Free energy of the Ising antiferromagnet on the stacked Shastry–Sutherland lattice with two types of bond

The infinite stacked Shastry–Sutherland lattice has sites A, B, C and D in each cell (x,y,z). With a bare letter meaning cell 0, the bonds of type 1 are the translates of A–A(0,0,1), A–B, A–B(1,0,0), A–C, A–C(0,−1,0), B–B(0,0,1), B–D, B–D(0,−1,0), C–C(0,0,1), C–D, C–D(1,0,0) and D–D(0,0,1); those of type 2 are the translates of A–D(1,−1,0) and B–C. Each site has a spin + or −, and δᵢⱼ is 1 for equal spins and 0 otherwise. The Boltzmann weight has a factor (5/6)^δᵢⱼ for each bond of type 1 and (1/3)^δᵢⱼ for each bond of type 2. Up to a shift of the energy's zero, that is H = −ΣJσᵢσⱼ with βJ₁ = −0.091 and βJ₂ = −0.549. Z sums these weights on a box of N sites with free boundaries. Bound p = lim (ln Z)/N, which is −βf per site.

Bounds are rounded outwards (lower ones down, upper ones up). Gaps and percentages come from the printed numbers.

The best product state found is uniform. By Gibbs–Bogoliubov, p is at least any state's entropy plus its mean log weight, here ln 2 + (3/2) ln(5/6) + (1/4) ln(1/3), so p ≥ 0.1450.

Order the sites by z, then y, then x, then letter, and write the weight as a product of one factor W per site, which depends on that site and on a few earlier ones, its shield. Summing over the last site turns its W into a number R(shield), and so on backwards, so each site multiplies Z by between min R and max R. Moving a positive factor from some sites in one W to their translates in another leaves p unchanged, and can make R more even. Each site is numbered 0, and its shield 1, 2, … is the first k of its list, but always includes those before the semicolon, with which it interacts.
A: D(1,−1,0), C(0,−1,0), A(0,0,−1); D(0,−1,0), A(−1,0,0), C(0,0,−1), B(0,0,−1), B(1,0,−1), D(2,−1,0), C(1,0,−1)
B: A, A(−1,0,0), D(0,−1,0), B(0,0,−1); C(0,0,−1), C(−1,0,0), D(0,0,−1), A(0,1,−1), D(1,0,−1), A(−1,1,−1)
C: B, A, C(0,0,−1); C(−1,0,0), A(0,1,−1), D(1,0,−1), D(0,0,−1), A(−1,1,−1), B(0,1,−1), B(1,1,−1)
D: C, B, C(−1,0,0), D(0,0,−1); A(−1,1,−1), B(0,1,−1), D(−1,0,0), C(−1,1,−1), C(0,1,−1), B(−1,1,−1)
Shield states are listed up to reversing all spins.

With nothing moved, only the sites that interact with site 0 matter.
A: W = (5/6)^(δ₀₂ + δ₀₃) · (1/3)^δ₀₁, so R(+++) = 25/108 + 1 = 133/108, R(++−) = R(+−+) = 5/18 + 5/6 = 10/9, R(+−−) = 1/3 + 25/36 = 37/36.
B: W = (5/6)^(δ₀₁ + δ₀₂ + δ₀₃ + δ₀₄), so R(++++) = 0.482 + 1 = 1.482, R(++−−) = R(+−+−) = R(+−−+) = 2×0.6944 ≈ 1.389, and otherwise R = 1.412.
C: W = (5/6)^(δ₀₂ + δ₀₃) · (1/3)^δ₀₁, so R(+++) = 25/108 + 1 = 133/108, R(++−) = R(+−+) = 5/18 + 5/6 = 10/9, R(+−−) = 1/3 + 25/36 = 37/36.
D: W = (5/6)^(δ₀₁ + δ₀₂ + δ₀₃ + δ₀₄), so R(++++) = 0.482 + 1 = 1.482, R(++−−) = R(+−+−) = R(+−−+) = 2×0.6944 ≈ 1.389, and otherwise R = 1.412.
Hence, rounding outwards, 37/36 × 1.388 × 37/36 × 1.388 ≤ e^(4p) ≤ 133/108 × 1.483 × 133/108 × 1.483, and 0.177 ≤ p ≤ 0.302.

At k = 3, move factors from 1,2 of A to 0,3 of D and 1,2 of C to 0,1 of B.
A: W = (5/6)^(δ₀₂ + δ₀₃) · (1/3)^δ₀₁ · (9/10)^δ₁₂, so R(+++) = 5/24 + 9/10 = 133/120, R(++−) = 1/4 + 3/4 = 1, R(+−+) = 5/18 + 5/6 = 10/9, R(+−−) = 1/3 + 25/36 = 37/36.
B: W = (5/6)^(δ₀₁ + δ₀₂ + δ₀₃ + δ₀₄) · (10/9)^δ₀₁, so R(++++) = 0.536 + 1 = 1.536, R(+++−) = R(++−+) = R(+−++) = 0.643 + 0.833 = 1.476, R(++−−) = R(+−+−) = R(+−−+) = 0.772 + 0.694 = 1.466, R(+−−−) = 0.926 + 0.579 = 1.505.
C: W = (5/6)^(δ₀₂ + δ₀₃) · (1/3)^δ₀₁ · (9/10)^δ₁₂, so R(+++) = 5/24 + 9/10 = 133/120, R(++−) = 1/4 + 3/4 = 1, R(+−+) = 5/18 + 5/6 = 10/9, R(+−−) = 1/3 + 25/36 = 37/36.
D: W = (5/6)^(δ₀₁ + δ₀₂ + δ₀₃ + δ₀₄) · (10/9)^δ₀₃, so R(++++) = 0.536 + 1 = 1.536, R(+++−) = R(+−++) = R(+−−−) = 0.643 + 0.833 = 1.476, R(++−+) = 0.579 + 0.926 = 1.505, R(++−−) = R(+−+−) = R(+−−+) = 0.694 + 0.772 = 1.466.
Hence, rounding outwards, 1 × 1.466 × 1 × 1.466 ≤ e^(4p) ≤ 10/9 × 1.536 × 10/9 × 1.536, and 0.191 ≤ p ≤ 0.268.

At k = 5, move factors from 2,3 of A to 0,5 of C; 1,2 of A to 0,3 of D; 1,3 of A to 0,5 of D; 1,2 of C to 0,1 of B; 1,3 of C to 0,5 of B and 2,3 of C to 1,5 of B.
A: W = (5/6)^(δ₀₂ + δ₀₃) · (1/3)^δ₀₁ · (71/72)^δ₂₃ · (11/12)^(δ₁₂ + δ₁₃), so R(+++++) = R(++++−) = R(+++−+) = R(+++−−) = 0.1918 + 0.8286 ≈ 1.020, R(+−−++) = R(+−−+−) = R(+−−−+) = R(+−−−−) = 0.329 + 0.685 = 1.014, and otherwise R = 1.019.
B: W = (5/6)^(δ₀₁ + δ₀₂ + δ₀₃ + δ₀₄) · (23/21)^δ₀₁ · (12/11)^δ₀₅ · (72/71)^δ₁₅, so R(+++++) = 1.598, R(++++−) = 0.528 + 1.091 = 1.619, R(+++−+) = R(++−++) = R(+−+++) = 1.546, R(+++−−) = R(++−+−) = R(+−++−) = 1.543, R(++−−+) = R(+−+−+) = R(+−−++) = 1.546, R(++−−−) = R(+−+−−) = R(+−−+−) = 0.7606 + 0.7576 ≈ 1.518, R(+−−−+) = 1.597, R(+−−−−) = 1.544.
C: W = (5/6)^(δ₀₂ + δ₀₃) · (1/3)^δ₀₁ · (72/71)^(δ₀₅ − δ₂₃) · (21/23)^δ₁₂ · (11/12)^δ₁₃, so R(+++++) = R(+++−+) = 1.019, R(++++−) = R(+++−−) = 1.028, R(++−++) = R(++−−+) = 0.257 + 0.761 = 1.018, R(++−+−) = R(++−−−) = 1.025, R(+−+++) = R(+−+−+) = 1.022, R(+−++−) = R(+−+−−) = 0.2546 + 0.7746 ≈ 1.029, R(+−−++) = R(+−−−+) = 1.018, R(+−−+−) = R(+−−−−) = 1.023.
D: W = (5/6)^(δ₀₁ + δ₀₂ + δ₀₃ + δ₀₄) · (12/11)^(δ₀₃ + δ₀₅), so R(+++++) = 1.574, R(++++−) = 0.526 + 1.091 = 1.617, R(+++−+) = R(+−+++) = R(+−−−−) = 1.522, R(++−+−) = 1.570, R(++−−+) = R(+−+−−) = R(+−−++) = 2×0.7576 ≈ 1.515, R(++−−−) = R(+−+−+) = R(+−−+−) = 1.521, and otherwise R = 1.540.
Hence, rounding outwards, 1.013 × 1.518 × 1.018 × 1.515 ≤ e^(4p) ≤ 1.021 × 1.620 × 1.030 × 1.618, and 0.215 ≤ p ≤ 0.254.

Next, arbitrary moved factors are optimized for each side separately, the lower one by a local search. The upper bound is then the Markov entropy decomposition, which replaces the entropy per site by that of a site given its shield. Gaps are relative to Δ = p − 0.1450, the gain over uniformly random states, which is 0.0813 at the midpoint of the best bounds.
k | shield states | p ≥ | p ≤ | gap/Δ | time
3 | 24 | 0.197 | 0.252 | 68% | 0.07 s
4 | 32 | 0.197 | 0.252 | 68% | 0.08 s
5 | 64 | 0.2212 | 0.2313 | 12% | 0.1 s
6 | 128 | 0.2219 | 0.2307 | 11% | 0.1 s
7 | 256 | 0.2231 | 0.2295 | 7.9% | 0.2 s
8 | 512 | 0.2242 | 0.2282 | 4.9% | 0.2 s
9 | 1,024 | 0.2247 | 0.2279 | 3.9% | 0.6 s
10 | 2,048 | 0.2255 | 0.2271 | 2.0% | 1 s

The Bethe approximation, 0.2294, lies 2.8% of Δ above the best upper bound. At k = 8, the upper bound is 0.302 with nothing moved, no better with one-site factors, 0.2283 with pairs, no better with triples and 0.2282 with four-site factors, as with all factors.

The local distribution that attains the k = 10 upper bound has, uncertified, ⟨δᵢⱼ⟩ = 0.462 on type 1 and ⟨δᵢⱼ⟩ = 0.254 on type 2, against 0.500 and 0.500 in the product state. With the weight (1/3)^(δᵢⱼ) changed to w^(δᵢⱼ), the bounds on p are these.
w | product state ≥ | k = 8 ≥ | k = 8 ≤
1/8 | −0.069 | 0.1395 | 0.1413
1/5 | 0.017 | 0.1716 | 0.1743
1/4 | 0.073 | 0.1919 | 0.1952
1/3 | 0.145 | 0.2242 | 0.2282
2/5 | 0.190 | 0.2488 | 0.2531
1/2 | 0.246 | 0.2837 | 0.2881
2/3 | 0.318 | 0.3374 | 0.3416